Exactly solvable pieces for the mixed-spin (3/2, 1) Heisenberg model on a partly bond-decorated prismatic pentagonal lattice, J = (1/3, 1/2, 1)

Spins 3/2 (A and B sites) and 1 (C sites) sit on the infinite prismatic pentagonal lattice with an extra site on each bond of one kind. Its 2D cell has four sites (A, B1, B2, C), and B2(−1,0) is B2 shifted by (−1,0) cells. Each cell's six bonds form three symmetry classes:
class 1, J₁ = 1/3: B1–B2, B1–B2(−1,0) (original bonds, making chains)
class 2, J₂ = 1/2: A–B1, A–B2(0,−1) (original bonds, making three-site paths)
class 3, J₃ = 1: A–C, A–C(1,0) (making chains)
H = Σ J Sᵢ·Sⱼ counts each bond once, with ħ = 1. Bound the ground-state energy per site, e.

Decimal bounds are rounded outwards (lower ones down, upper ones up). Gaps and percentages come from the printed numbers.

Let cₖ be the mean of ⟨S·S⟩ over class k. The classes have 1/2, 1/2 and 1/2 bonds per site, so e = (1/6)c₁ + (1/4)c₂ + (1/2)c₃. An operator inequality on a small piece, averaged over its symmetry copies, constrains c₁, c₂ and c₃ in any state. Minimizing e under such constraints gives a lower bound. A piece's sites are numbered as listed, and a sum of spins shares its letter with its quantum number.

Single bonds allow −15/4 ≤ c₁, c₂ ≤ 9/4 for spins 3/2 and 3/2 and −5/2 ≤ c₃ ≤ 3/2 for spins 1 and 3/2, so e ≥ −45/16, with the optimum c = (−15/4, −15/4, −5/2).

Stars.
(a) On the two-arm star {C, A, A(−1,0)}, K = S₂+S₃ and T = S₁+K give S₁·K = (1/2)T(T+1) − (1/2)K(K+1) − 1, with minimum −4 at (K, T) = (3, 2) (next −3 at (2, 1), then −2 at (1, 0)). Its two bonds of class 3 give 2c₃ ≥ −4, which the last optimum's −5 violates.
(b) On the three-arm star {B1, A, B2, B2(−1,0)}, K = S₂+S₃+S₄ and T = S₁+K give S₁·K = (1/2)T(T+1) − (1/2)K(K+1) − 15/8, with minimum −33/4 at (K, T) = (9/2, 3) (next −27/4 at (7/2, 2), then −21/4 at (5/2, 1)). Its bonds 1–3, 1–4 (class 1) and 1–2 (class 2) give 2c₁ + c₂ ≥ −33/4, which the last optimum's −45/4 violates.
(c) On the four-arm star {A, C, C(1,0), B1, B2(0,−1)}, K = S₂+S₃+S₄+S₅ and T = S₁+K give S₁·K = (1/2)T(T+1) − (1/2)K(K+1) − 15/8, with minimum −9 at (K, T) = (5, 7/2) (next −15/2 at (4, 5/2), then −6 at (3, 3/2)). Its bonds 1–4, 1–5 (class 2) and 1–2, 1–3 (class 3) give 2c₂ + 2c₃ ≥ −9, which the last optimum's −25/2 violates.
By (a), (b) and (c), e = (1/6)(2c₃) + (1/12)(2c₁ + c₂) + (1/12)(2c₂ + 2c₃) ≥ −2/3 − 11/16 − 3/4 = −101/48, now at c = (−23/8, −5/2, −2).

Trial states give upper bounds.
Put B1 and C down and A and B2 up, reversing with each step along the second axis. Then 2 of 2, 2 of 2 and 2 of 2 bonds are antiparallel, so c = (−9/4, −9/4, −3/2) and e ≤ −27/16 = −1.6875.
On each antiparallel bond, with i up and j down, now apply exp(−2iθ SˣᵢSʸⱼ), and write s = sin θ, u = cos θ. These gates commute, and a partner of spin S shortens a site's mean spin by u^(2S). Summing 2S over a site's partners gives m = 10 (A), 9 (B1, B2) and 6 (C). With g = uᵐ⁻¹, a gated bond's ⟨S·S⟩ is multiplied by gᵢgⱼ + s(gᵢ + gⱼ):
  c₁ = −(9/4)u¹⁶ − (9/2)su⁸
  c₂ = −(9/4)u¹⁷ − (9/4)su⁸ − (9/4)su⁹
  c₃ = −(3/2)u¹⁴ − (3/2)su⁵ − (3/2)su⁹
At s = 0.12, c ≈ (−2.5131, −2.4967, −1.6974) and e ≤ −1.8917.

Each row keeps the pieces above it, except in the last column. Gaps run from the exact fractions above to the −1.8917 of the gated state, relative to its magnitude.
pieces added | inequalities kept for these pieces (the strongest for each left side) | e ≥ | gap | e ≥ from these and single bonds
single bonds | 6 | −2.8125 | 49% | −2.8125
stars | 8 | −2.1042 | 11% | −2.1042
Of the inequalities kept in all rows together, five aren't printed above, as no bound in the table needs them.

So −2.1042 ≤ e ≤ −1.8917. The gated state leaves slack 0.6052 in (a), 0.7271 in (b) and 0.6118 in (c). Multiplied by 1/6, 1/12 and 1/12, that is 47%, 29% and 24% of the gap of 0.2125. With e ≤ −1.8917, the inequalities above force −3.513 ≤ c₁ ≤ −1.600; −3.138 ≤ c₂ ≤ −1.225; −2.000 ≤ c₃ ≤ −1.362.

Varying J₂ alone also uses:
  2c₁ ≥ −6, from equal weights on the two-arm star {B1, B2, B2(−1,0)}
  2c₂ + c₃ ≥ −15/2, from equal weights on the three-arm star {A, C, B1, B2(0,−1)}
The bound is then a broken line:
J₂ | optimal c | e ≥
0 to 1/6 | (−3, −9/4, −2) | −3/2 − (9/8)J₂
1/6 to 7/6 | (−23/8, −5/2, −2) | −71/48 − (5/4)J₂
7/6 to 2 | (−21/8, −3, −3/2) | −19/16 − (3/2)J₂